A dilute two-dimensional Bose gas with one repulsive step

Spinless bosons fill the plane, with ħ = mass = 1 and a pair potential v(r) that is 100 up to r = 1 and 0 beyond. We bound the ground-state energy per particle, e, in the thermodynamic limit, at the densities n = 0.00002, n = 2×10⁻⁸, n = 2×10⁻²¹ and n = 10⁻³⁶.

Bounds on e are rounded outwards (lower ones down, upper ones up), and the gaps between them come from the printed numbers. Each k² is rounded down.

Solve ∇²f = vf outwards, with I₀(κr) and K₀(κr), κ = √v: κ = 10 gives f′/f = 9.486 at r = 1. Matching ln(r/a) gives the scattering length a = exp(−1/9.486) = 0.8999. Energies marked * are in units of the dilute limit, 2πn/|ln na²|.

Dyson's lemma. If −∇²f + vf = k²f has f > 0 and f′ ≥ 0 up to R, then integrating along rays in the other particles' Voronoi cells gives H ≥ k²X/2, where X counts the particles with a neighbour within R. The others form a packing, so their share is at most 2/(√3 nR²) (Thue), and e ≥ k²(1 − share)/2.

From above, take such an f with f′(b) just above 0, scaled to 1 from b on. Its product over pairs has e = (n/2)∫g(v − ½∇²ln f) (Jackson–Feenberg). The bracket is nonnegative, and as f ≤ 1 the pair distribution obeys g ≤ f²/(1 − h)², with h = n∫(1 − f²). So e ≤ e₂/(1 − h)², where e₂ = (n/2)∫(f′² + vf²).

Quantity | n = 0.00002 | n = 2×10⁻⁸ | n = 2×10⁻²¹ | n = 10⁻³⁶
na² | 0.0000162 | 1.62×10⁻⁸ | 1.62×10⁻²¹ | 8.10×10⁻³⁷
R | 320 | 11000 | 3.4×10¹⁰ | 1.5×10¹⁸
k² | 0.00000379 | 1.9×10⁻⁹ | 7.32×10⁻²³ | 2.15×10⁻³⁸
packed share | 0.564 | 0.477 | 0.4994 | 0.513
e* ≥ | 0.0725 | 0.0709 | 0.0697 | 0.0692
b | 100 | 3000 | 8×10⁹ | 4×10¹⁷
h | 0.06927 | 0.0358 | 0.00893 | 0.00623
e₂* | 1.22738 | 1.1381 | 1.0559 | 1.0288
e* ≤ | 1.4169 | 1.2242 | 1.0751 | 1.0418

Cells (Lieb–Yngvason). In Neumann cells of side ℓ, keep a share η of the kinetic energy, with gap Δ = ηπ²/(2ℓ²), and turn the rest into UX, with U = (1 − η)k²/2. In the constant state |0⟩ of p particles, let q be the chance that a pair is within R, and q₀ ≤ 1 its value without walls. Then ⟨X⟩ ≥ x = p(q/q₀)(1 − (1 − q₀)^(p−1)), and counting pairs gives ⟨X²⟩/⟨X⟩ ≤ w = min(p, p(p − 1)q[2 + (p − 2)(4q₀ + (p − 3)q)]/x). Since X ≥ X|0⟩⟨0|X/⟨X⟩, the cell's energy Eₚ is at least the smaller root of E² − (Δ + Uw)E + ΔUx, and E₁ = 0. If Eₚ ≥ μp − c up to a p at which Eₚ ≥ μp, superadditivity extends that to all p, and e ≥ μ − c/(nℓ²). The tables show a few p, and their x, w and Eₚ* use unrounded inputs.

n = 0.00002: ℓ = 310, R = 100, k² = 0.00005 and η = 0.63 give Δ* = 2.84, U* = 0.812 and q = 0.2428. Take μ* = 0.2379.
p | 2 | 3 | 5
x | 0.4856 | 1.219 | 2.951
w | 2.000 | 3.000 | 5.000
Eₚ* | 0.2668 | 0.6012 | 1.192
Eₚ* − μ*p | −0.209 | −0.1125 | 0.0025
The worst of all p ≤ 5 is p = 1, so e* ≥ 0.2379 − 0.2379/1.922, which certifies 0.114.

n = 2×10⁻⁸: ℓ = 9900, R = 3100, k² = 2.8×10⁻⁸ and η = 0.56 give Δ* = 4.02, U* = 0.879 and q = 0.2310. Take μ* = 0.2955.
p | 2 | 4 | 6
x | 0.4619 | 2.006 | 3.785
w | 2.000 | 4.000 | 6.000
Eₚ* | 0.2980 | 1.102 | 1.782
Eₚ* − μ*p | −0.293 | −0.08 | 0.009
The worst of all p ≤ 6 is p = 1, so e* ≥ 0.2955 − 0.2955/1.9602, which certifies 0.144.

n = 2×10⁻²¹: ℓ = 3.3×10¹⁰, R = 1.1×10¹⁰, k² = 7.35×10⁻²² and η = 0.32 give Δ* = 5.52, U* = 0.952 and q = 0.2565. Take μ* = 0.3810.
p | 2 | 4 | 6
x | 0.5129 | 2.128 | 3.893
w | 2.000 | 4.000 | 6.000
Eₚ* | 0.3829 | 1.414 | 2.288
Eₚ* − μ*p | −0.3791 | −0.11 | 0.002
The worst of all p ≤ 6 is p = 1, so e* ≥ 0.3810 − 0.381/2.178, which certifies 0.206.

n = 10⁻³⁶: ℓ = 1.4×10¹⁸, R = 4.9×10¹⁷, k² = 2.07×10⁻³⁷ and η = 0.23 give Δ* = 7.66, U* = 1.05 and q = 0.2780. Take μ* = 0.4775.
p | 2 | 4 | 6
x | 0.5560 | 2.217 | 3.953
w | 2.000 | 4.000 | 6.000
Eₚ* | 0.4835 | 1.771 | 2.872
Eₚ* − μ*p | −0.4715 | −0.139 | 0.007
The worst of all p ≤ 6 is p = 1, so e* ≥ 0.4775 − 0.4775/1.96, which certifies 0.233.

Result | n = 0.00002 | n = 2×10⁻⁸ | n = 2×10⁻²¹ | n = 10⁻³⁶
e* ≥, cells reoptimized for Temple's Ux(Δ − Uw)/(Δ − Ux) | 0.0833 | 0.108 | 0.180 | 0.216
best gap/upper bound | 92% | 88% | 81% | 78%